Bounds on the spin states of a tetrahedral d⁶ complex

The cluster has eight orbitals and 12 electrons, with model parameters in eV:
- ion A: orbitals xz, yz, xy, z² and x²−y² at ε = −14.4, with xz, yz and xy raised by 1; U = 4, J = 0.6
- ligand L: orbitals xz, yz and xy at ε = 0; no interaction
Each atom has Σ εᵢnᵢ + U Σ nᵢ↑nᵢ↓, plus Kanamori's (U − 5J/2)nᵢnⱼ − 2J Sᵢ·Sⱼ + J(c†ᵢ↑c†ᵢ↓cⱼ↓cⱼ↑ + h.c.) for each pair of its orbitals. The hopping −t Σσ (c†ᵢσ cⱼσ + h.c.) has t = 1 for A(xz)–L(xz), A(yz)–L(yz) and A(xy)–L(xy). Ligand orbitals are named after the d orbitals whose symmetry they share.

E(S) is this finite model's lowest energy with total spin S, measured from −46.2 eV, the rounded minimum without hopping. Which spin is lowest, and how much of the Hilbert space does a proof need?

Bounds are rounded outwards (lower ones down, upper ones up, after a tiny safety margin that can shift even round values). Unless stated otherwise, differences and percentages come from the printed numbers, and those marked ≤ are rounded up.

Write n(s) for an atom with n electrons and spin s. The atomic multiplets used below are
- A: 6(2) at −46.2; 6(1) at −44.452 and −41.348; 6(0) at −43.252, −42.163 and −40.148; 7(3/2) at −43.2 and −42.2; 7(1/2) at −41.4 and −40.762; 8(1) at −37 and −36; 8(0) at −35.8
- L: 0 for any filling

Sort the states of spin S into classes by the multiplet on each atom. If a state's parts have lengths xₖ, then ⟨H⟩ ≥ Σ fₖxₖ² − 2Σ τₖₗxₖxₗ, where fₖ is class k's atomic energy and τₖₗ, for l < k, is the norm of the hopping between two classes. So this comparison matrix's lowest eigenvalue bounds E(S) from below. H also conserves the parity of the electron count in each of {A(xz), L(xz)}, {A(yz), L(yz)}, {A(xy), L(xy)}, A(z²) and A(x²−y²), so each parity sector can have its own matrix, and E(S) is at least the least of their bounds. Numerically a lowest state lies in (even, even, even, even, even) for S = 0, (odd, odd, even, even, even) for S = 1 and (odd, odd, odd, even, odd) for S = 2. There the matrix has 18 classes for S = 0, 17 classes for S = 1 and four classes for S = 2, of which the table lists the main ones.

class | A L | f | τ to earlier rows, S = 0 | τ to earlier rows, S = 1 | τ to earlier rows, S = 2 | x² at the bound, S = 2 | true weight
1 | 6(2) 6(0) | 0 | no such state | no such state | – | 0.857 | 0.857
2 | 6(1) 6(0) | 1.748 | no such state | – | no such state | – | –
3 | 6(0) 6(0) | 2.948 | – | no such state | no such state | – | –
4 | 7(3/2) 5(1/2) | 3 | no such state | 1.11 to 2 | no such state | – | –
5 | 7(3/2) 5(1/2) | 4 | no such state | no such state | 1.73 to 1 | 0.138 | 0.138
6 | 6(0) 6(0) | 4.037 | – | no such state | no such state | – | –
7 | 7(1/2) 5(1/2) | 4.8 | 1.66 to 3 | 1.24 to 2 | no such state | – | –
8 | 6(1) 6(0) | 4.852 | no such state | 0.329 to 4, 0.368 to 7 | no such state | – | –
9 | 7(1/2) 5(1/2) | 5.438 | 1.04 to 3, 1.84 to 6 | 1.04 to 2, 0.317 to 8 | no such state | – | –
10 | 6(0) 6(0) | 6.052 | 0.494 to 7, 0.317 to 9 | no such state | no such state | – | –
11 | 8(1) 4(0) | 9.2 | no such state | 1.63 to 4, 1.00 to 7, 0.784 to 9 | no such state | – | –
12 | 8(1) 4(1) | 9.2 | 1.50 to 7, 1.57 to 9 | 0.816 to 4, 1.22 to 7, 0.640 to 9 | no such state | – | –
13 | 8(1) 4(1) | 10.2 | no such state | no such state | 2.00 to 5 | 0.005 | 0.005
14 | 8(0) 4(0) | 10.4 | 1.66 to 7, 1.17 to 9 | no such state | no such state | – | –
the rest | … | … | … | … | … | 0.00004 | 0.00004

With their entries unrounded, the whole matrices' lowest eigenvalues are at least 1.1671, 0.3270 and −0.6942. Next, keep all states below a cut in f. Alone they give an upper bound. Keeping their coupling to the rest, whose own block is replaced by floors from its comparison matrix, gives a lower bound. For S = 2 the cuts keep 2, 5, 35, 44 and 65 of 70 states. The last row is a verified diagonalization, and the others took 1.1 s in all.

method | E(0) | E(1) | E(2)
classes by charge alone | ≥ 1.402 | ≥ 0.014 | ≥ −0.867
classes by multiplet | ≥ 1.167 | ≥ 0.291 | ≥ −0.695
classes by multiplet and parity | ≥ 1.167 | ≥ 0.327 | ≥ −0.695
cut at 1 eV | ≥ 1.167 | ≥ 0.327 | [−0.695, 0.001]
cut at 3 eV | [1.167, 2.948] | [0.327, 1.748] | [−0.695, 0.001]
cut at 6 eV | [1.205, 1.751] | [0.327, 0.630] | [−0.695, −0.645]
cut at 10 eV | [1.511, 1.632] | [0.433, 0.479] | [−0.695, −0.645]
cut at 16 eV | [1.512, 1.525] | [0.437, 0.446] | [−0.695, −0.693]
all states | [1.5128, 1.5129] | [0.4377, 0.4378] | [−0.6942, −0.6941]

For S = 2 the multiplet bound in the sector shown is tight to 10⁻⁶ eV before rounding. Finer classes needn't help: for S = 0, splitting the charge classes by multiplet lowers the bound. The ground state is a quintet, and the triplet is 1131.8 to 1132.0 meV higher. Given its upper bound, the rows down to classes by charge alone already exclude the other spins shown.

With every hopping scaled, the bound by multiplet and parity and a numerical eigenvector give these brackets.

factor | E(0) | E(1) | E(2) | width/|E(2)|
0.25 | [2.8275, 2.8312] | [1.6396, 1.6407] | [−0.04662, −0.04661] | ≤0.03%
0.5 | [2.470, 2.516] | [1.340, 1.354] | [−0.18352, −0.18351] | ≤0.01%
1.5 | [−0.588, 0.230] | [−1.075, −0.753] | [−1.45017, −1.45016] | ≤0.01%
2 | [−2.557, −1.217] | [−2.735, −2.121] | [−2.37829, −2.37828] | ≤0.01%